Twelve strictly correlated electrons in a Gaussian dot

In the continuous plane, twelve electrons have a density ρ ∝ exp(−r²). Pairs at distance d repel with w = 1/d. V is the least mean repulsion of any plan, a joint distribution of the 12 positions with density ρ.

Bounds on V are rounded outwards (lower ones down, upper ones up), and percentages come from the printed numbers unless stated otherwise.

A first bound uses only ∫r²ρ = 12·1 = 12. As Σ_{i<j} d² = 12Σ|r_i|² − |Σr_i|², the mean d² of the 66 pairs is at most (2/11)·12 ≈ 2.182, and since w is falling and convex in d², V is at least 66 times w at that d²: V ≥ 44.6.

Upper bounds. The mean number N(r) within r is 1, 2, … at r = 0.295, 0.427, 0.536, 0.637, 0.734, 0.833, 0.936, 1.05, 1.18, 1.34, 1.58. Cut ρ into 2400 thin annuli of equal weight, deal them into 200 equally likely configurations, optimize each one's angles and rotate it at random. Placing electrons at N(r) = t, 1 + t, 2 + t, … for 0 < t < 1 gives V ≤ 60.259, the zigzag t, 2 − t, 2 + t, 4 − t, 4 + t, … gives 60.129, and annealing the deal gives 60.066 (9 s).

Lower bounds. Suppose w ≥ g = u(r) + u(r′) + Σ_{l≤L} K_l(r, r′) cos lθ at all radii and mutual angles θ, where each kernel K_l is positive semidefinite. Summed over all pairs and self-pairs, its term is a sum of squared multipole moments, which average at least those of ρ (zero for l > 0). So V ≥ 11∫ρu + ½∬ρρK₀ − ½Σ∫ρK_l(r, r). A semidefinite program finds g in 20 radial splines, and interval arithmetic checks it everywhere, lowering it slightly where needed. Gaps to the best plan are relative to its repulsion:
L | unknowns | V ≥ | gap | time | g at r = r′ = 0.83
0 | 210 | 43.007 | 28% | 5 s | 0.602
1 | 420 | 54.296 | 9.6% | 7 s | 0.846 + 0.343 cos θ
2 | 630 | 58.097 | 3.3% | 8 s | 0.989 + 0.552 cos θ + 0.166 cos 2θ
3 | 840 | 59.459 | 1.0% | 8 s | 1.078 + 0.685 cos θ + 0.265 cos 2θ + 0.083 cos 3θ
4 | 1050 | 59.897 | 0.28% | 11 s | 1.135 + 0.774 cos θ + 0.336 cos 2θ + 0.134 cos 3θ + 0.039 cos 4θ
6 | 1470 | 59.994 | 0.12% | 15 s | 1.164 + 0.821 cos θ + 0.375 cos 2θ + 0.163 cos 3θ + 0.062 cos 4θ + 0.015 cos 5θ
8 | 1890 | 59.995 | 0.12% | 21 s | 1.164 + 0.820 cos θ + 0.375 cos 2θ + 0.163 cos 3θ + 0.061 cos 4θ + 0.015 cos 5θ
Terms of g under 0.0005 in size are left out.

So 59.995 ≤ V ≤ 60.066. What follows is uncertified. In the best plan, multipole fluctuations account for 6% of the unrounded gap (l = 0), 13% (l = 1), 6% (l = 2), 4% (l = 3), 6% (l = 4) and 3% (l = 5). The rest is any other l, w − g on the plan's pairs, and discretization.

The bound's derivative approximates the Kantorovich potential v = δV/δρ; a trap −v would balance the repulsion. The last three columns are averages over the best plan, for an electron at r and for the count within r:
r | N(r) | ρ | v − v(2) | r² × outward force | distance to nearest neighbour | count's variance
0.13 | 0.20 | 3.8 | 9.72 | 0.03 | 0.55 | 0.16
0.23 | 0.62 | 3.6 | 9.45 | 0.18 | 0.56 | 0.24
0.4 | 1.77 | 3.3 | 8.69 | 0.90 | 0.52 | 0.47
0.54 | 3.04 | 2.9 | 7.84 | 1.90 | 0.56 | 0.30
0.66 | 4.24 | 2.5 | 7.01 | 3.13 | 0.59 | 0.18
0.77 | 5.37 | 2.1 | 6.21 | 4.40 | 0.61 | 0.75
0.89 | 6.57 | 1.7 | 5.33 | 5.72 | 0.67 | 0.82
1 | 7.59 | 1.4 | 4.55 | 6.81 | 0.68 | 0.53
1.2 | 9.16 | 0.90 | 3.28 | 8.44 | 0.80 | 0.58
1.4 | 10.31 | 0.54 | 2.20 | 9.58 | 0.89 | 0.25
1.7 | 11.33 | 0.21 | 0.940 | 10.48 | 1.1 | 0.27
2 | 11.78 | 0.070 | 0 | 10.87 | 1.3 | 0.17

How closely the rounded series for g follow w at r = r′ = 0.83 (rounded and not yet lowered, they can slightly exceed it):
θ | w | L = 1 | L = 2 | L = 4 | L = 8
15° | 4.615 | 1.177 | 1.666 | 2.288 | 2.430
30° | 2.328 | 1.143 | 1.550 | 1.954 | 2.018
45° | 1.574 | 1.089 | 1.379 | 1.549 | 1.557
60° | 1.205 | 1.018 | 1.182 | 1.201 | 1.201
75° | 0.990 | 0.935 | 0.988 | 0.969 | 0.981
90° | 0.852 | 0.846 | 0.823 | 0.838 | 0.850
105° | 0.759 | 0.757 | 0.702 | 0.758 | 0.758
120° | 0.696 | 0.675 | 0.630 | 0.695 | 0.692
150° | 0.624 | 0.549 | 0.594 | 0.613 | 0.624
180° | 0.602 | 0.503 | 0.603 | 0.602 | 0.602

Each program's dual is a relaxed pair distribution. In any plan 12 + 2⟨Σ_{i<j} cos lθ⟩ is a mean square, but these distributions need to keep it nonnegative only for l ≤ L:
l | L = 1 | L = 2 | L = 4 | L = 8 | plan
1 | 0.2 | 0.2 | 0.4 | 0.4 | 0.4
2 | −113 | 1.5 | 0.5 | 0.8 | 0.7
3 | 42 | −102 | 1.6 | 0.5 | 0.9
4 | 124 | 54 | 9 | 10 | 8
5 | −35 | 20 | −41 | 2.4 | 8
6 | −79 | 96 | 62 | 2.1 | 2.9

Some of the plan's configurations, as radii and angles from the outermost, with their repulsion before rounding:
1.5 at 0°, 1.3 at 73°, 1.3 at 288°, 1.3 at 180°, 1.0 at 132°, 1.0 at 229°, 0.68 at 31°, 0.67 at 329°, 0.53 at 96°, 0.52 at 265°, 0.46 at 180°, 0.093 at 2°: repulsion 60.8
1.5 at 0°, 1.4 at 80°, 1.1 at 295°, 1.1 at 194°, 1.1 at 142°, 1.0 at 242°, 0.75 at 39°, 0.64 at 336°, 0.61 at 102°, 0.43 at 265°, 0.42 at 179°, 0.16 at 37°: repulsion 61.0
1.8 at 0°, 1.3 at 81°, 1.3 at 279°, 1.2 at 181°, 0.87 at 136°, 0.87 at 225°, 0.78 at 31°, 0.78 at 330°, 0.52 at 89°, 0.52 at 272°, 0.34 at 180°, 0.21 at 1°: repulsion 60.3
1.9 at 0°, 1.4 at 89°, 1.3 at 279°, 1.2 at 184°, 0.84 at 34°, 0.82 at 141°, 0.82 at 227°, 0.80 at 334°, 0.54 at 89°, 0.50 at 278°, 0.31 at 182°, 0.25 at 9°: repulsion 59.8
2.0 at 0°, 1.6 at 146°, 1.1 at 302°, 1.0 at 199°, 0.93 at 46°, 0.91 at 95°, 0.91 at 251°, 0.70 at 356°, 0.63 at 145°, 0.38 at 299°, 0.33 at 208°, 0.28 at 65°: repulsion 59.8